Casimir bounds for a Heisenberg magnet on an open chain of five sites

Site i has spin sᵢ and spin vector Sᵢ (ħ = 1). Enclose the lowest eigenvalue E₀ of
  (a) H = S₁·S₂ + S₂·S₃ + S₃·S₄ + 3S₄·S₅, with spin 5/2 on sites 1 and 5; 1/2 on sites 2, 3 and 4
  (b) H = S₁·S₂ + 4S₂·S₃ + 4S₃·S₄ + S₄·S₅, with all spins 1/2

Bounds are rounded outwards (lower ones down, upper ones up). Percentages come from the rounded numbers as printed.

(a) Giving each term its own lowest eigenvalue, E₀ ≥ −17/2. Larger blocks can do better, and the addition of angular momenta solves some of them.

If the spins of two groups of sites add up to p ≥ q, the scalar product of their spin vectors is at least −q(p + 1). Allowing stars (a site with some of its neighbours), write H as the sum of the left sides in
  2S₄·S₅ ≥ −2·(1/2)·(7/2) = −7/2
  S₂·(S₁ + S₃) ≥ −(1/2)·4 = −2
  S₄·(S₃ + S₅) ≥ −2
The shared terms add up: 2 + 1 = 3 for S₄·S₅. So E₀ ≥ −15/2 = −7.5.

For an upper bound, take the state with
  S₁ + S₃ (spin 3) and S₂ coupled to spin 5/2 up, with scalar product −2 and ⟨S₁ᶻ⟩ = 50/21, ⟨S₂ᶻ⟩ = −5/14, ⟨S₃ᶻ⟩ = 10/21
  S₄ and S₅ coupled to spin 2 up, with scalar product −7/4 and ⟨S₄ᶻ⟩ = −1/3, ⟨S₅ᶻ⟩ = 7/3
In a group of sites at its largest spin p, Sᵢ acts as sᵢ/p times the group's spin, and an inner bond gives sᵢsⱼ. The moments follow from a rule: if spins p and q are coupled to total spin S with Sᶻ = S, the first has the mean z component [S(S+1) + p(p+1) − q(q+1)]/(2S + 2). A bond between separate factors of the state gives ⟨Sᵢᶻ⟩⟨Sⱼᶻ⟩. This gives ⟨H⟩ = −5/3 − 1/3 + (10/21)·(−1/3) + 3·(−7/4) = −1867/252 ≤ −7.4087.

Hence −7.5 ≤ E₀ ≤ −7.4087, a gap of 1.2% of the trial energy's depth below the spectrum's mean (at 0). Numerically (uncertified) E₀ ≈ −7.4355, so the lower bound has 71% of the slack.

(b) Term by term, E₀ ≥ −15/2.

Allowing stars, write H as the sum of the left sides in
  S₂·(S₁ + S₃) ≥ −(1/2)·2 = −1
  3S₃·(S₂ + S₄) ≥ −3·(1/2)·2 = −3
  S₄·(S₃ + S₅) ≥ −1
Here 1 + 3 = 4 for S₂·S₃; 3 + 1 = 4 for S₃·S₄. So E₀ ≥ −5.

For an upper bound, take 2a − b + 2c − d, where a = (2,3)(4,5), b = (2,5)(3,4), c = (1,2)(3,4), d = (1,4)(2,3) are products of singlets (↑↓ − ↓↑)/√2, with the free spin up. Between two of them, Sᵢ·Sⱼ is −3/4 or 3/4 times the overlap if their bonds link i to j in an odd or even number of steps, and otherwise 0. So
  ⟨a|H|a⟩ = (3/4)(−4 − 1) = −15/4
  ⟨a|b⟩ = −1/2, ⟨a|H|b⟩ = (−3/8)(−4 − 4 − 1) = 27/8
  ⟨a|c⟩ = 1/4, ⟨a|H|c⟩ = (3/16)(−1 − 4 − 4 − 1) = −15/8
  ⟨a|d⟩ = −1/2, ⟨a|H|d⟩ = (−3/8)(−4 − 1) = 15/8
  ⟨b|H|b⟩ = (3/4)(−4) = −3
  ⟨b|c⟩ = −1/2, ⟨b|H|c⟩ = (−3/8)(−1 − 4) = 15/8
  ⟨b|d⟩ = 1/4, ⟨b|H|d⟩ = (3/16)(−1 − 4 − 4 − 1) = −15/8
  ⟨c|H|c⟩ = (3/4)(−1 − 4) = −15/4
  ⟨c|d⟩ = −1/2, ⟨c|H|d⟩ = (−3/8)(−1 − 4 − 4) = 27/8
  ⟨d|H|d⟩ = (3/4)(−4) = −3
and ⟨H⟩ = [4·(−15/4) − 4·(27/8) + 8·(−15/8) − 4·(15/8) − 3 − 4·(15/8) + 2·(−15/8) + 4·(−15/4) − 4·(27/8) − 3]/[4 − 4·(−1/2) + 8·(1/4) − 4·(−1/2) + 1 − 4·(−1/2) + 2·(1/4) + 4 − 4·(−1/2) + 1] = −387/82 ≤ −4.7195.

Hence −5 ≤ E₀ ≤ −4.7195, a gap of 5.9% of the trial energy's depth below the spectrum's mean (at 0). Numerically E₀ ≈ −4.7361, so the lower bound has 94% of the slack.